Glauber dynamics of the Ising antiferromagnet on the Lieb lattice

Every site of the Lieb lattice (each corner site has 4 neighbours; each edge site has 2 neighbours) has a spin + or −. A configuration's weight has a factor 1/4 per bond with equal spins. At rate 1 each site is redrawn given the rest. Bound the generator's least nonzero decay rate Δ, for all large periodic systems whose sides are multiples of 6 cells.

All bounds and ranges are rounded outwards (lower limits down, upper ones up).

Dobrushin's bound. A one-site difference between two coupled copies heals at rate 1. It spreads to a neighbour no faster than its influence, the total variation by which it changes that neighbour's law. So Δ ≥ 1 − Σ influence. Throughout, outside neighbours are treated as independent, even if shared or adjacent, which only adds cases. A site's law, as one neighbour (the partner) changes, with one row for each value of its odds:
other neighbours | odds +:− without the partner | P(+) if the partner is +, − | influence
corner site:
+++ | 1:64 | 1/257, 1/17 | 240/4369
++− | 1:4 | 1/17, 1/2 | 15/34
+−− | 4:1 | 1/2, 16/17 | 15/34
−−− | 64:1 | 16/17, 256/257 | 240/4369
edge site:
+ | 1:4 | 1/17, 1/2 | 15/34
− | 4:1 | 1/2, 16/17 | 15/34
Here weighting corner and edge sites 7:5 multiplies each term by the neighbour's weight over the site's, and 1 − max((20/7)·15/34, (14/5)·15/34) is about −0.26, so it fails.

Pairs. Minus the generator is a sum H of projectors hₓ = 1 − (conditional average over site x), which commute unless adjacent, so H² ≥ H + Σ{h,h′} over bonds. Also {h,h′} ≥ −c(th + h′/t) for any t > 0, with c the two sites' maximal correlation given the rest. The largest distinct values:
their odds without each other | joint weights | c²
1:4, 1:4 | [[1,16], [16,16]] | 240²/(17·32·17·32) = 225/1156
So the largest c equals the largest influence, and this gains nothing on Dobrushin.

Clusters. A semidefinite program shares the products in H² among the bonds and the connected sets of k sites, so that each set's Σb{h,h′} + Σah is ≥ 0 for every boundary. Then Δ ≥ 1 − Σa, summed over the sets that contain a site.
k | shapes | boundary cases | Δ ≥ (each a constant) | Δ ≥ (each a depends on the neighbours) | unknowns in the latter | seconds
2 | 1 | 8 | fails (≈ −0.25) | fails (≈ −0.23) | 12 | 0.02
3 | 2 | 27 | fails (≈ −0.25) | fails (≈ −0.15) | 40 | 0.05
4 | 2 | 40 | fails (≈ −0.18) | fails (≈ −0.10) | 60 | 0.2
5 | 4 | 88 | fails (≈ −0.073) | fails (≈ −0.073) | 110 | 3

Upper bound. Δ ≤ ⟨H²⟩/⟨H⟩ for any test function. Take Σεₓuₓ, with u = 1, −1 on +, − and ε alternating in sign, of size 2:1 on corner and edge sites. With dₓ = hₓuₓ, the ratio is 1 + 2Σ_bonds Re(ε*ε′)⟨dd′⟩/Σ_sites |ε|²⟨d²⟩. Each average lies between its extremes over all boundary conditions of a surrounding patch:
patch | ⟨d²⟩ corner | ⟨d²⟩ edge | ⟨dd′⟩ | Δ ≤
6 sites (0.01 s) | 0.094 to 0.39 | 0.262 to 0.843 | 0.041 to 0.172 | 0.798
10 sites (0.02 s) | 0.1 to 0.379 | 0.291 to 0.761 | 0.045 to 0.165 | 0.764
14 sites (0.03 s) | 0.109 to 0.364 | 0.294 to 0.753 | 0.047 to 0.163 | 0.747
20 sites (0.7 s) | 0.125 to 0.342 | 0.302 to 0.686 | 0.051 to 0.15 | 0.703
Per cell, the last is 1 + (−16·0.051)/(4·0.342 + 2·0.686). So Δ ≤ 0.703, and none of these lower bounds is positive.